Exactly solvable pieces for the spin-1/2 Heisenberg model on the body-centred tetragonal lattice, J = (1/2, 1)

Spins 1/2 sit on the infinite body-centred tetragonal lattice (square layers, each over the squares' centres of the last). Its 3D cell has one site (A), and A(0,0,1) is A shifted by (0,0,1) cells. Each cell's six bonds form two symmetry classes:
class 1, J₁ = 1/2: A–A(0,0,1), A–A(1,−1,0) (in a layer, making sheets)
class 2, J₂ = 1: A–A(1,0,0), A–A(0,1,0), A–A(1,0,1), A–A(0,1,1) (between layers, making a connected net)
H = Σ J Sᵢ·Sⱼ counts each bond once, with ħ = 1. Bound the ground-state energy per site, e.

Decimal bounds are rounded outwards (lower ones down, upper ones up). Gaps and percentages come from the printed numbers.

Let cₖ be the mean of ⟨S·S⟩ over class k. The classes have 2 and 4 bonds per site, so e = c₁ + 4c₂. An operator inequality on a small piece, averaged over its symmetry copies, constrains c₁ and c₂ in any state. Minimizing e under such constraints gives a lower bound. A piece's sites are numbered as listed, and a sum of spins shares its letter with its quantum number.

Single bonds allow −3/4 ≤ c₁, c₂ ≤ 1/4, so e ≥ −15/4, with the optimum c = (−3/4, −3/4).

Stars.
(a) On the eight-arm star {A, A(1,0,0), A(−1,0,0), A(0,1,0), A(0,−1,0), A(1,0,1), A(−1,0,−1), A(0,1,1), A(0,−1,−1)}, K = S₂+…+S₉ and T = S₁+K give S₁·K = (1/2)T(T+1) − (1/2)K(K+1) − 3/8, with minimum −5/2 at (K, T) = (4, 7/2) (next −2 at (3, 5/2), then −3/2 at (2, 3/2)). Its eight bonds of class 2 give 8c₂ ≥ −5/2, which the last optimum's −6 violates.
(b) On the twelve-arm star {A, A(1,0,0), A(−1,0,0), A(0,1,0), A(0,−1,0), A(0,0,1), A(0,0,−1), A(1,−1,0), A(−1,1,0), A(1,0,1), A(−1,0,−1), A(0,1,1), A(0,−1,−1)}, K = S₂+…+S₁₃ and T = S₁+K give S₁·K = (1/2)T(T+1) − (1/2)K(K+1) − 3/8, with minimum −7/2 at (K, T) = (6, 11/2) (next −3 at (5, 9/2), then −5/2 at (4, 7/2)). Its four class-1 and eight class-2 bonds give 4c₁ + 8c₂ ≥ −7/2, which the last optimum's −9 violates.
By (a) and (b), e = (1/4)(8c₂) + (1/4)(4c₁ + 8c₂) ≥ −5/8 − 7/8 = −3/2, now at c = (−1/4, −5/16).

Simplices.
(c) On the triangle {A, A(1,0,0), A(0,1,0)}, T = S₁+S₂+S₃ gives S₁·S₂ + S₁·S₃ + S₂·S₃ = (1/2)T(T+1) − 9/8, with minimum −3/4 at T = 1/2 (next 3/4 at 3/2). Its bonds 2–3 (class 1) and 1–2, 1–3 (class 2) give c₁ + 2c₂ ≥ −3/4, which the last optimum's −7/8 violates.
By (a) and (c), e = (1/4)(8c₂) + (c₁ + 2c₂) ≥ −5/8 − 3/4 = −11/8, now at c = (−1/8, −5/16).

Complete multipartite pieces.
(d) On the square pyramid {A, A(1,0,0), A(0,−1,−1), A(0,0,−1), A(1,−1,0)}, K = S₂+S₃, L = S₄+S₅ and T = S₁+K+L give S₁·K + S₁·L + K·L = (1/2)T(T+1) − (1/2)L(L+1) − (1/2)K(K+1) − 3/8, with minimum −2 at (K, L, T) = (1, 1, 1/2) (next −1 at (0, 1, 1/2)), up to swapping like groups of sites. Its bonds 1–4, 1–5 (class 1) and 1–2, 1–3, 2–4, 2–5, 3–4, 3–5 (class 2) give 2c₁ + 6c₂ ≥ −2, which the last optimum's −17/8 violates.
By (a) and (d), e = (1/8)(8c₂) + (1/2)(2c₁ + 6c₂) ≥ −5/16 − 1 = −21/16, now at c = (−1/16, −5/16).

Pieces with weighted inner bonds.
(e) On the four-triangle windmill {A, A(1,0,0), A(1,0,1), A(−1,0,0), A(−1,0,−1), A(0,1,0), A(0,1,1), A(0,−1,0), A(0,−1,−1)}, K = S₂+S₃, L = S₄+S₅, M = S₆+S₇, N = S₈+S₉, P = K+L+M+N and T = S₁+P give 2S₁·P + S₈·S₉ + S₆·S₇ + S₄·S₅ + S₂·S₃ = T(T+1) − P(P+1) + (1/2)N(N+1) + (1/2)M(M+1) + (1/2)L(L+1) + (1/2)K(K+1) − 15/4, with minimum −4 at (K, L, M, N, P, T) = (0, 0, 0, 1, 1, 1/2), (0, 0, 1, 1, 2, 3/2), (0, 1, 1, 1, 3, 5/2) and (1, 1, 1, 1, 4, 7/2) (next −3), up to swapping like groups of sites. Its four class-1 and eight class-2 bonds, counted with their weights, give 4c₁ + 16c₂ ≥ −4, which the last optimum's −21/4 violates.
By (e), e = (1/4)(4c₁ + 16c₂) ≥ −1, now at c = (−2/9, −7/36).

Trial states give upper bounds.
Put A up, reversing with each step along the first or second axis. Then 0 of 2 and 4 of 4 bonds are antiparallel, so c = (1/4, −1/4) and e ≤ −3/4 = −0.75.
On each antiparallel bond, with i up and j down, now apply exp(−2iθ SˣᵢSʸⱼ), and write s = sin θ, u = cos θ. These gates commute, and a partner of spin S shortens a site's mean spin by u^(2S). Summing 2S over a site's partners gives m = 8. With g = uᵐ⁻¹, a gated bond's ⟨S·S⟩ is multiplied by gᵢgⱼ + s(gᵢ + gⱼ), and any other's by u^(2S) for each partner that its ends don't share:
  c₁ = (1/4)u⁸
  c₂ = −(1/4)u¹⁴ − (1/2)su⁷
At s = 0.15, c ≈ (0.22825, −0.28244) and e ≤ −0.9015.

Each row keeps the pieces above it, except in the last column. Gaps run from the exact fractions above to the −0.9015 of the gated state, relative to its magnitude.
pieces added | inequalities kept for these pieces (the strongest for each left side) | e ≥ | gap | e ≥ from these and single bonds
single bonds | 4 | −3.7500 | 316% | −3.7500
stars | 7 | −1.5000 | 66% | −1.5000
simplices | 1 | −1.3750 | 53% | −1.7500
complete multipartite pieces | 6 | −1.3125 | 46% | −1.3750
pieces with weighted inner bonds | 59 | −1.0000 | 11% | −1.0000
The last column also rests on:
  8c₂ ≥ −3, from equal weights on the complete bipartite graph of 2 + 4 sites {A, A(0,0,1), A(−1,0,0), A(0,−1,0), A(1,0,1), A(0,1,1)}
  for simplices, e = (−c₁) + 2(c₁ + 2c₂) ≥ −1/4 − 3/2 = −7/4
  for complete multipartite pieces, e = (1/2)(2c₁ + 6c₂) + (1/8)(8c₂) ≥ −1 − 3/8 = −11/8
Of the inequalities kept in all rows together, 67 aren't printed above, as no bound in the table needs them.

So −1.0000 ≤ e ≤ −0.9015. With e ≤ −0.9015, single bonds and the lettered inequalities force c₁ ≥ −0.599; −0.313 ≤ c₂ ≤ −0.075.

Varying J₁ alone also uses:
  4c₁ ≥ −3/2, from equal weights on the four-arm star {A, A(0,0,1), A(0,0,−1), A(1,−1,0), A(−1,1,0)}
  4c₁ + 7c₂ ≥ −9/4, from weights 3 (1–2) and 1 (1–3, 1–4, 1–5, 1–6, 2–3, 2–4, 2–5, 2–6) on the 6-site piece {A, A(1,0,0), A(0,1,0), A(0,0,−1), A(1,−1,0), A(1,0,1)}
The bound is then a broken line:
J₁ | optimal c | e ≥
0 to 1/2 | (1/4, −5/16) | −5/4 + (1/2)J₁
1/2 to 8/7 | (−2/9, −7/36) | −7/9 − (4/9)J₁
8/7 to 2 | (−3/8, −3/28) | −3/7 − (3/4)J₁